The hyperfine ground state of a colour centre with 12 nuclei

A spin 3/2, S₁, has H = Σ A S₁·I (model values, MHz) with 3 × ¹³C (I = 1/2, A = 6), 3 × ¹³C (I = 1/2, A = 5), 1 × ¹³C (I = 1/2, A = 3), 3 × ¹³C (I = 1/2, A = −1), 1 × ¹³C (I = 1/2, A = −8) and 1 × ²⁹Si (I = 1/2, A = −60). Bound the lowest energy E₀.

Bounds are rounded outwards (lower ones down, upper ones up), term by term in the sums for δ. Errors come from the printed bounds.

E₀ is at least the sum of the minima of H's parts, and for spins a ≤ b a dot product lies between −a(b+1) and ab. Nucleus by nucleus, E₀ ≥ −3×6×(1/2)×(3/2 + 1) − 3×5×(1/2)×(3/2 + 1) − 3×(1/2)×(3/2 + 1) − 3×1×(3/2)×(1/2) − 8×(3/2)×(1/2) − 60×(3/2)×(1/2) = −98.25.

Call the groups' total spins S₂ to S₇. A star of bonds has no sign problem, so by Perron–Frobenius the ground state has each at its largest size, K = 3×1/2 = 3/2 for S₂, 3×1/2 = 3/2 for S₃, 1/2 for S₄, 3×1/2 = 3/2 for S₅, 1/2 for S₆ and 1/2 for S₇. Lieb–Mattis gives its total spin, S = |3/2 + 3/2 + 1/2 − 3/2 − 1/2 − 1/2 − 3/2| = 1/2. The collinear state gives E₀ ≤ −(3/2)×(6×3/2 + 5×3/2 + 3×1/2 + 1×3/2 + 8×1/2 + 60×1/2) = −80.25, and group by group E₀ ≥ −6×(3/2)×(3/2 + 1) − 5×(3/2)×(3/2 + 1) − 3×(1/2)×(3/2 + 1) − 1×(3/2)×(3/2) − 8×(3/2)×(1/2) − 60×(3/2)×(1/2) = −98.25.

Slice the couplings into nested layers, each with one coupling to a sum of spins S(…):
  S₁·S₂ ≥ −1×(3/2)×(3/2 + 1) = −3.75
  2 S₁·S(2,3) ≥ −2×(3/2)×(3 + 1) = −12
  3 S₁·S(2,3,4) ≥ −3×(3/2)×(7/2 + 1) = −20.25
  −S₁·S₅ ≥ −1×(3/2)×(3/2) = −2.25
  −8 S₁·S₆ ≥ −8×(3/2)×(1/2) = −6
  −60 S₁·S₇ ≥ −60×(3/2)×(1/2) = −45
So E₀ ≥ −89.25.

The negative couplings give at least −53.25, and the positive ones can be treated better. Split S₁ into 3 spins 1/2, and minimize each alone. For spin 1/2 and A > 0 the ground state has every group up and the central spin down, mixed with single flip-flops. Its energy is −ΣAK/2 − δ, where the secular equation reads δ = Σ A²K/(2ΣAK + 2δ − A). Here 2ΣAK = 36 and A²K = 6²×3/2 = 54, 5²×3/2 = 37.5, 3²×1/2 = 4.5. The right side falls with δ, so upper and lower bounds alternate, starting from half the largest A:
  δ ≤ 3 gives δ ≥ 54/36 + 37.5/37 + 4.5/39 ≥ 1.5 + 1.013 + 0.115 = 2.628
  δ ≥ 2.628 gives δ ≤ 54/35.256 + 37.5/36.256 + 4.5/38.256 ≤ 1.532 + 1.035 + 0.118 = 2.685
  δ ≤ 2.685 gives δ ≥ 54/35.37 + 37.5/36.37 + 4.5/38.37 ≥ 1.5267 + 1.031 + 0.1172 = 2.6749
  δ ≥ 2.6749 gives δ ≤ 54/35.3498 + 37.5/36.3498 + 4.5/38.3498 ≤ 1.5276 + 1.0317 + 0.1174 = 2.6767
So E₀ ≥ −53.25 − 3×(36/4 + 2.6767) = −88.2801.

From above, couple spins of sizes a and b to c (a ⊗ b → c), step by step. In a coupled state Sᵢ acts as gᵢS(X) (projection theorem), with g = 1 at first. Joining X to Y adds the energy G times the product S(X)·S(Y), where G = Σ A gᵢgⱼ over the bonds between them:
  Align S(1,6,7) to 5/2: g = 1/5 for spin 1/2 and 3/5 for spin 3/2, inner bonds −8×0.75 − 60×0.75 = −51.
  Align S(2,3,4) to 7/2: g = 1/7 for spin 1/2 and 3/7 for spin 3/2.
  S(1,6,7) with S(2,3,4), 5/2 ⊗ 7/2 → 1: product (2 − 8.75 − 15.75)/2 = −11.25, G = 6×(3/7)×(3/5) + 5×(3/7)×(3/5) + 3×(1/7)×(3/5) = 108/35, energy −243/7; g scales by (8.75 − 11.25)/2 = −5/4 and 9/4.
  S(1,2,3,4,6,7) with S₅, 1 ⊗ 3/2 → 1/2: product (0.75 − 2 − 3.75)/2 = −2.5, G = −1×(−3/4) = 0.75, energy −1.875.
So E₀ ≤ −51 − 243/7 − 1.875 = −4905/56, with S = 1/2.

Diagonalizing 323 states certifies −87.822 ≤ E₀ ≤ −87.821 MHz. Measured from the upper end, and relative to the 7.571 that it gains below the collinear state, the errors are 138% for nuclei, 138% for groups, 19% for layers, 6.1% for δ and 3.1% for the coupled state. At total Sᶻ = 1/2, ⟨Sᶻ⟩ ≈ 0.378 for S₁, −0.397 for S₂, −0.411 for S₃, −0.150 for S₄, 0.812 for S₅, 0.141 for S₆ and 0.128 for S₇, which add up to it apart from rounding.